Seven quantum particles joined as a network of 8 bonds: bounds from springs

Seven distinguishable particles of mass 1 move in the three-dimensional continuum at zero total momentum. They are bonded along 12, 13, 15, 16, 17, 23, 47, 56, and H = Σpᵢ²/2mᵢ + Σ_bonds v(r), with ħ = 1. Bound the ground-state energy E for v = −1/r and v = r.

Bounds are rounded outwards (lower ones down, upper ones up), and the constants in their formulas in the safe direction. Percentages come from the printed numbers.

If the kinetic energy is at least Σap², with each p conjugate to its bond, then E is at least the sum of the lowest levels e(a) of ap² + v. The naive split divides each particle's 1/2m equally among its bonds. Any springs kr²/2 on the bonds give a split that wastes nothing: if their ground state has ⟨r²⟩ = (3/2)D on a bond, then a = kD²/2 and p = Σₗ⟨rₗ·r⟩pₗ/⟨r²⟩ (optimized Hall–Post). In the tables D, a and e are rounded down in turn, and sums count each bond of a row. For k = 1 the normal modes' z = ω² solve (z − 1)(z − 3)²(z³ − 9z² + 19z − 7) = 0, and are 0.466, 1, 2.48, 3, 3, 6.05, so Σω = ΣD ≈ 9.18.
bonds | naive a | D | a
12, 13, 15, 16 | 1/10 + 1/4 = 7/20 | 1.076718 | 0.579660
17 | 1/10 + 1/4 = 7/20 | 1.213179 | 0.735901
23, 56 | 1/4 + 1/4 = 1/2 | 1.154700 | 0.666666
47 | 1/2 + 1/4 = 3/4 | 1.352847 | 0.915097

For v = −1/r, scaling gives e(a) = −0.25/a. The best springs obey k ∝ 1/D^(3/2), solved by iteration (0.06 s) and rounded.
bond | naive e | e at k = 1 | tuned k | D | a | e
12 (×4) | −0.7143 | −0.4313 | 1 | 1.0981 | 0.6029 | −0.4147
17 | −0.7143 | −0.3398 | 0.58 | 1.5802 | 0.7241 | −0.3453
23 (×2) | −0.5000 | −0.3751 | 0.86 | 1.2126 | 0.6322 | −0.3955
47 | −0.3334 | −0.2732 | 0.32 | 2.3465 | 0.8809 | −0.2839
Summing over bonds gives E ≥ −4.9049 (naive), −3.0884 (k = 1) and −3.0790 (tuned k). Parabolas α + 0.0501 kr²/2 that touch v lie above it, so envelope theory gives Σα + (3/2)Σω ≤ −4.1029 + 12.2187 × √0.0501, and E ≤ −1.3679. A Gaussian with variances sD has ⟨H⟩ ≤ 3.0547/s − 5.6502/√s, so E ≤ −2.6127 at s = 1.17. Write it as exp(−ρ²/4s). Any function of this hyperradius ρ sees at most −0.67883∇² − 22.956/ρ in 18 dimensions, the operator that reproduces those terms, so E ≤ −2.6861.
Thus −3.0790 ≤ E ≤ −2.6861. Relative to the best upper bound, the three splits fall short by 83%, 15% and 15%, and the envelope misses by 49%. Tuning the springs closes 2% of the gap left at k = 1.

For v = r, scaling gives e(a) ≥ 2.3381 a^(1/3). The best springs obey k ∝ 1/√D, solved by iteration (0.06 s) and rounded.
bond | naive e | e at k = 1 | tuned k | D | a | e
12 (×4) | 1.647 | 1.94948 | 1 | 1.081705 | 0.585042 | 1.95550
17 | 1.647 | 2.11090 | 0.93 | 1.256645 | 0.734307 | 2.10938
23 (×2) | 1.855 | 2.04251 | 0.96 | 1.170411 | 0.657533 | 2.03314
47 | 2.124 | 2.26996 | 0.86 | 1.455515 | 0.910965 | 2.26654
Summing over bonds gives E ≥ 14.069 (naive), 16.26380 (k = 1) and 16.26420 (tuned k). Parabolas α + 0.725 kr²/2 that touch v lie above it, so envelope theory gives Σα + (3/2)Σω ≤ 5.739 + 13.492 × √0.725, and E ≤ 17.228. A Gaussian with variances sD has ⟨H⟩ ≤ 3.3730/s + 13.806 √s, so E ≤ 16.312 at s = 0.62. Functions of its hyperradius see at most −0.74956∇² + 3.2996 ρ in 18 dimensions, so E ≤ 16.302.
Thus 16.26420 ≤ E ≤ 16.302. Relative to the best upper bound, the three splits fall short by 14%, 0.23% and 0.23%, and the envelope misses by 5.7%. Tuning the springs closes 1% of the gap left at k = 1.